Closed-form bounds for a C₂₄H₁₈ hydrocarbon with four hexagons in the Hubbard model

The molecule is C₂₄H₁₈, with the SMILES C(=Cc1ccc2ccccc2c1)c1ccc(-c2ccccc2)cc1. Its 24 carbons, numbered in that order, have one π orbital each, and the 27 bonds are 1–2–…–12, 13–14–…–22, 23–24, 1–13, 3–12, 6–11, 13–24, 16–23 and 17–22. The Hamiltonian is H = −t Σ hᵢⱼ + U Σ nᵢ↑nᵢ↓, where hᵢⱼ = Σσ (c†ᵢσ cⱼσ + h.c.) hops along a bond. Here t = 1 and U = 2.4, so energies are in units of t.

We bracket E₀, the lowest energy of this finite lattice model with 24 π electrons, from the bond graph and its spectrum. Working figures are rounded, while bounds come from interval arithmetic.

Bounds are rounded outwards (lower ones down, upper ones up), and working figures to the nearest. Gaps and percentages come from the printed bounds, and a percentage after “at least” is rounded down.

The graph is bipartite, with the 12 atoms 1, 3, 5, 7, 9, 11, 14, 16, 18, 20, 22 and 24 on one sublattice and 12 on the other, so by Lieb's theorem the ground state has spin 0. Its adjacency matrix A has no zero eigenvalues, and the eigenvalues are ±x, where y = x² solves y¹² − 27y¹¹ + 315y¹⁰ − … + 144 = 0. So x = 2.3566, 2.3002, 2.0233, 1.7991, 1.5022, 1.3268, 1.1650, 1 (twice), 0.8953, 0.6816 and 0.4291. Dropping the repulsion gives E₀ ≥ −2Σx ≥ −32.959.

Langer and Mattis's bound splits H − 14.4 by spin, into two copies of Tσ + 0.6Σsᵢ(nᵢσ − ½), where Tσ is one spin's hopping and sᵢ = 2nᵢ,−σ − 1 = ±1 is conserved. With s the diagonal matrix of those signs, each is at least −½tr√(A² + 0.36 − 0.6(As + sA)). Changing sign on one sublattice reverses only the last term, so by concavity it can be dropped:
E₀ ≥ 14.4 − tr√(A² + 0.36) ≈ 14.4 − 2(2.4318 + 2.3772 + 2.1104 + 1.8965 + 1.6176 + 1.4562 + 1.3104 + 2×1.1662 + 1.0778 + 0.9081 + 0.7376) = −22.1120, and the certified bound is E₀ ≥ −22.113.

Counting closed walks avoids the eigenvalues. From tr A² = 54, Jensen's inequality gives E₀ ≥ 14.4 − 24√(9/4 + 0.36) ≥ −24.374. The graph has 27 bonds, 36 two-bond paths, 47 three-bond paths, six three-armed stars and four 6-cycles, so tr A⁴ = 2×27 + 4×36 = 198 and tr A⁶ = 2×27 + 12×36 + 6×47 + 12×6 + 12×4 = 888. The Gauss rule with these moments of y = x² has nodes at the roots of 51y² − 295y + 243, 0.9948 and 4.7895, with weights 16.0614 and 7.9386. It can only overestimate √(y + 0.36), whose fourth derivative is negative, so E₀ ≥ −22.310, which recovers 91% of the 2.261 that Jensen lost.

For upper bounds, let the two spins fill the negative levels of −A with opposite staggered potentials ±Δ. At Δ = 0.4, with ω = √(x² + Δ²), each eigenvalue ±x contributes −x²/ω to the hopping energy and Δ/ω to the total staggered moment.

x | eigenvalues | ω | x²/ω | Δ/ω
2.3566 | 2 | 2.390 | 2.324 | 0.167
2.3002 | 2 | 2.335 | 2.266 | 0.171
2.0233 | 2 | 2.062 | 1.985 | 0.194
1.7991 | 2 | 1.843 | 1.756 | 0.217
1.5022 | 2 | 1.555 | 1.451 | 0.257
1.3268 | 2 | 1.386 | 1.270 | 0.289
1.1650 | 2 | 1.232 | 1.102 | 0.325
1.0000 | 4 | 1.077 | 0.929 | 0.371
0.8953 | 2 | 0.981 | 0.817 | 0.408
0.6816 | 2 | 0.790 | 0.588 | 0.506
0.4291 | 2 | 0.587 | 0.314 | 0.681

The hopping energy is −31.462, and the moment per atom is m = 0.3298. Each atom's double occupancy is (1 − mᵢ²)/4, and uneven moments only lower the total, so this spin-density wave's repulsion is at most 14.4(1 − m²) ≈ 12.834, and E₀ ≤ −18.628. A self-consistent unrestricted determinant reaches −18.659, with |n↑ − n↓| = 0.46 (1, 2), 0.43 (12), 0.37 (5), 0.36 (4, 10), 0.35 (7), 0.34 (14, 24), 0.32 (8, 9, 15, 23), 0.29 (3), 0.28 (16), 0.27 (13, 18, 22), 0.26 (20), 0.25 (6, 19, 21), 0.24 (11) and 0.22 (17) on the atoms in brackets.

The free determinant Φ can also be mixed with Σ(nᵢ↑ − ½)(nᵢ↓ − ½)Φ. Φ's bond orders pᵢⱼ = (sign A)ᵢⱼ are 0.812 (1–2), 0.440 (1–13), 0.437 (2–3), 0.542 (3–4), 0.651 (3–12), 0.743 (4–5), 0.544 (5–6), 0.562 (6–7), 0.512 (6–11), 0.719 (7–8), 0.604 (8–9), 0.724 (9–10), 0.550 (10–11), 0.569 (11–12), 0.592 (13–14), 0.695 (14–15), 0.606 (15–16), 0.378 (16–17), 0.615 (17–18), 0.678 (18–19) and 0.659 (19–20) up to symmetry. Before rounding, they have Σp⁴ = 4.4090 over all pairs and Σp³ = 6.5930 over bonds. By Wick's theorem the new state has norm² v = (24 + 2×4.4090)/16 = 2.0511, and lies (32.9584 + 2×6.5930)/(4v) = 5.6243 above Φ. This two-state mixture has about −18.5584 + 2.81215 − √(2.81215² + 5.76v), and gives E₀ ≤ −20.187.

With the two-state mixture, −22.113 ≤ E₀ ≤ −20.187, a gap of 9.5% of that state's binding energy from separate atoms. A matrix-product state of bond dimension 200 reaches −20.856, so at least 34% of that gap is on the upper side. Redoing the closed-form constructions at other U, with Δ retuned (to 0, the free determinant, for U ≤ 2), gives:

U | E₀ ≥ | ≤ spin-density wave | ≤ two-state mixture | gap to the best of these
0.5 | −30.132 | −29.958 | −30.048 | 0.28%
1 | −27.635 | −26.958 | −27.302 | 1.2%
2 | −23.499 | −20.958 | −22.160 | 6.0%
4 | −17.708 | −12.471 | −12.528 | 41%
8 | −11.424 | −6.606 | 6.056 | 73%
16 | −6.409 | −3.356 | 42.767 | 91%